Is there a gap in a four-state chain with the moves 01 ↔ 10, 12 ↔ 21 ↔ 22 and 31 ↔ 32?

Each site of an infinite chain has the states |0⟩, |1⟩, |2⟩, |3⟩, and H = Σhᵢ, where hᵢ acts on 2 consecutive sites as 3P₁ + P₂ + 2P₃, with orthogonal projectors on
P₁: 3|01⟩ − |10⟩
P₂: 2|12⟩ − 3|21⟩ − |22⟩
P₃: 2|31⟩ − |32⟩
Bound Δ, the infimum of the positive spectrum over all finite defects and domain walls between zero-energy states.

All bounds are rounded outwards (lower ones down, upper ones up). The percentage width comes from the printed bounds, as does the factor after “at least”, which is rounded down.

The moves conserve the counts N(1) + N(2) and N(3). Up to period 3, the repeating patterns on which no term acts are 0, 1, 3, 02, 03, 002, 003, 023 and 033.

Upper bounds. H maps a finite defect in such patterns only to other shapes and positions of it, and any positive level among these is at least Δ (z is the Bloch phase per step, tried at ±1). A search of hundreds of defects for low levels gave these examples:
- …000 1 000… only hops, in steps of 1. On it 10H = 30 − 9z − 9z⁻¹. At z = 1 this is 6/5.
- …0202 2020…, …2020 1 2020… and …0202 1 0202… form a closed class, which travels in steps of 2. On it 70H = [[5,−10,15], [−10,209,−30−63z], [15,−30−63z⁻¹,66]]. At z = 1 there is 1 zero mode, and the next level is (140 − √13405)/70 ≤ 0.3461.
- …333 1111 333… belongs to a closed class of 16 shapes, which stays in place. Here there is 1 zero mode, and the next level is at most 0.2057.
- …111 2 111… reaches more than 1000 shapes. Keeping 3, 10, 40, 200, 1000 of them, always adding the narrowest neighbour (widths up to 3, 5, 7, 9, 11), and minimizing ⟨H²⟩/⟨H⟩, which ignores zero modes, gives Δ ≤ 0.0861, 0.0701, 0.0602, 0.0544, 0.0514, the last at z = 1.

On 3 sites, h₁+h₂ splits the strings on which it acts into connected classes. Those with the lowest nonzero levels are:
012 021 022 102: [[209,−30,−10,−63], [−30,45,15,0], [−10,15,5,0], [−63,0,0,21]]/70, characteristic polynomial x²(35x² − 140x + 78), eigenvalues 0 (×2), (70 − √2170)/35, (70 + √2170)/35
031 032 (and 4 more with this spectrum): [[8,−4], [−4,2]]/5, eigenvalues 0, 2
112 121 122 211 212 221 222: [[4,−6,−2,0,0,0,0], [−6,13,3,−6,0,−2,0], [−2,3,5,0,−6,0,−2], [0,−6,0,9,0,3,0], [0,0,−6,0,13,−6,1], [0,−2,0,3,−6,10,3], [0,0,−2,0,1,3,2]]/14, characteristic polynomial x³(4802x⁴ − 19208x³ + 26999x² − 15582x + 3151), eigenvalues 0 (×3), 0.518, 0.619, 1.38, 1.48
120 201 210 220: [[20,0,−30,−10], [0,189,−63,0], [−30,−63,66,15], [−10,0,15,5]]/70, characteristic polynomial x²(140x² − 560x + 393), eigenvalues 0 (×2), 0.908, 3.09
123 213 223: [[4,−6,−2], [−6,9,3], [−2,3,1]]/14, eigenvalues 0 (×2), 1
301 310 320: [[27,−9,0], [−9,19,−8], [0,−8,4]]/10, characteristic polynomial x(25x² − 125x + 138), eigenvalues 0, (25 − √73)/10, (25 + √73)/10
311 312 321 322: [[112,0,−56,0], [0,132,−30,−66], [−56,−30,73,15], [0,−66,15,33]]/70, characteristic polynomial x(x − 2)(35x² − 105x + 36), eigenvalues 0, 0.395, 2, 2.61

A short certificate, checked exactly, is M = {h₁,h₂} + ΣᵢΣ_P aᵢ(P) g(P) Pᵢ ≥ 0, where h = Σg(P) P:
projector | g | a₁, a₂ | g − Σa
P₁ | 3 | 1.9, 1.066 | 0.034
P₂ | 1 | 0.47, 0.496 | 0.034
P₃ | 2 | 1.96, 0.006 | 0.034
The anticommutators have total weight 1 at distance 1, as in H², and farther terms commute and have products ≥ 0. So the translates of M add up to at most H² − 0.034H, and Δ ≥ 0.034.

Lower bounds. Let εₘ be the least nonzero level of m consecutive terms with open ends. Terms more than 1 apart commute, so their products are ≥ 0, and ‖h‖ ≤ 3. Squaring the block and adding its translates, as Knabe did, then gives Δ ≥ (mεₘ − 3)/(m − 1), which no length below makes positive. More flexibly, a semidefinite program makes Σᵢⱼhᵢhⱼ/(m − |i − j|) − γΣhᵢ/m + Y⊗1 − 1⊗Y ≥ 0 on the block, where Y acts on the excited states of m − 1 terms, within each class of strings that they connect. Over all translates Y cancels and only distant products are missing, so H² ≥ γH and Δ ≥ γ.
m | largest matrix | εₘ ≥ | in the class of | unknowns in Y | γ | seconds
2 | 7 | 0.3948 | 311 | 3 | 0.0355 | 0.07
3 | 15 | 0.2493 | 3111 | 38 | 0.0367 | 0.2
4 | 31 | 0.2056 | 31111 | 358 | 0.0377 | 0.8
5 | 72 | 0.1654 | 111112 | 3022 | 0.0387 | 14
6 | 201 | 0.1319 | 1111112 | – | not run | 2

What mattered at m = 4. Each version of that inequality is limited by a worst block state (uncertified), whose products at distance 0, 1, … add up to about the best γ, in units of its energy. With Y = 0 it has 21, 54, 20, 5% of its energy on successive terms, whereas Y forces equal shares.
version | % of its energy in the leading parts of h | products by distance | γ
Y = 0 | P₂: 79, P₃: 21 | 1.209, −1.330, 0.001, 0.0001 | none
no products beyond distance 1 | P₂: 100 | 1.0000, −0.9641 | 0.0359
full | P₂: 100 | 1.0000, −0.9628, 0.0003, 0.0002 | 0.0377

So 0.0387 ≤ Δ ≤ 0.0514, a width of 25% of the upper bound. The level ε₆ exceeds Δ by a factor of at least 2.5.